The magnetization curve of the spin-½ Heisenberg two-leg ladder

Each cell n ∈ ℤ has spins aₙ and bₙ of length ½ (ħ = 1), and

H = H₀ − h Sᶻ_total, with H₀ = Σₙ [aₙ·aₙ₊₁ + bₙ·bₙ₊₁ + 2 aₙ·bₙ].

Bound M, the ground state's Sᶻ per cell, for h ≥ 0.

Bounds on energies, M and h are rounded outwards (lower ones down, upper ones up). Widths come from the printed bounds.

Let e(h) be the ground-state energy per cell. At h = 1.2, the translates of

K = 0.5 a₁·a₂ + 0.5 a₂·a₃ + 0.5 b₁·b₂ + 0.5 b₂·b₃ + 0.25 a₁·b₁ + 1.5 a₂·b₂ + 0.25 a₃·b₃ − 0.25 aᶻ₁ − 0.7 aᶻ₂ − 0.25 aᶻ₃ − 0.25 bᶻ₁ − 0.7 bᶻ₂ − 0.25 bᶻ₃

add up to H. The lowest sectors of K begin at −1.286 for total Sᶻ = −1 (15 states), −1.788 for 0 (20), −1.785 for 1 (15) and −1.608 for 2 (6). So e(1.2) ≥ −1.788.

Below, L ≤ e comes in the same way from clusters of up to nine spins, with the best added operator that cancels between translates. These are separate certificates, which are not printed, and L(1.2) = −1.7237 improves on the bound from K. A matrix-product state with ⟨H₀⟩ ≤ ε and magnetization m (both rounded safely) gives e ≤ U = ε − hm, rounded up. Reversing all spins shows that M ≥ 0 for h > 0. A ground state at h is a trial state at h′, so (h′ − h)M ≤ U(h) − L(h′), and the best h′ on each side gives the last column. A cluster certificate proves M = 1 for h > 4.001.

h | ε | m | U | L | proved M
0 | −1.7186 | 0 | −1.7186 | −1.7237 | within ±0.0043
0.4 | −1.7186 | 0 | −1.7186 | −1.7237 | 0 to 0.0064
0.8 | −1.7186 | 0 | −1.7186 | −1.7237 | 0 to 0.013
1.2 | −1.7186 | 0 | −1.7186 | −1.7237 | 0 to 0.16
1.6 | −1.4574 | 0.1873 | −1.757 | −1.781 | 0.08 to 0.31
2 | −1.244 | 0.3063 | −1.8566 | −1.878 | 0.18 to 0.43
2.4 | −1.0162 | 0.4099 | −1.9999 | −2.028 | 0.30 to 0.53
2.8 | −0.7608 | 0.5082 | −2.1837 | −2.208 | 0.38 to 0.63
3.2 | −0.459 | 0.6087 | −2.4068 | −2.432 | 0.49 to 0.72
3.6 | −0.0578 | 0.7265 | −2.6732 | −2.691 | 0.60 to 0.82
4 | 1.00001 | 1 | −2.99999 | −3.00001 | 0.77 to 1
4.4 | 1 | 1 | −3.4 | −3.4 | 1

The trial energy −1.7186 exceeds L(1.2) by at most 0.0051, so M ≤ 0.0051/(1.2 − h) below 1.2. For 0 < h ≤ 0.9, this keeps M within 0 to 0.017. The trial state at h = 0 has, averaged over n, ⟨aₙ·aₙ₊₁⟩ = −0.221, ⟨bₙ·bₙ₊₁⟩ = −0.221 and ⟨aₙ·bₙ⟩ = −0.638.

At h = 0.8, the rows 0 and 1.2 give (−1.7237 + 1.7186)/0.8 ≤ M ≤ (−1.7186 + 1.7237)/0.4. That interval depends on the cluster (a run of sites in the order a₁, b₁, a₂, …) as follows.

best of up to three clusters of each length, by the sum of both L | L(0) | L(1.2) | M(0.8) | width, as a part of saturation | time
a₁…b₂ | −2.00001 | −2.00001 | 0 to 0.71 | 71% | 0.07 s
a₁…a₃ | −1.773 | −1.794 | 0 to 0.19 | 19% | 0.1 s
b₁…a₄ | −1.744 | −1.757 | 0 to 0.096 | 9.6% | 0.2 s
a₁…a₄ | −1.734 | −1.734 | 0 to 0.039 | 3.9% | 0.2 s
a₁…b₄ | −1.734 | −1.734 | 0 to 0.039 | 3.9% | 0.6 s
first table (up to 9 spins) | −1.7237 | −1.7237 | 0 to 0.013 | 1.3% | 5 s

The rounded table can't prove an exactly flat plateau, but it limits how wide one can be. A state of magnetization M has ⟨H₀⟩ ≥ L + hM for every row of the first table. To be a ground state it must lie at or below every trial energy, which is possible only between the fields listed here for chosen values of M.

M | ⟨H₀⟩ ≥ | lowest h | highest h
0 | −1.7237 | 0 | (−1.4574 + 1.7237)/0.1873 ≤ 1.43
1/2 | −0.808 | (−0.808 + 1.0162)/(0.5 − 0.4099) ≥ 2.31 | (−0.459 + 0.808)/(0.6087 − 0.5) ≤ 3.22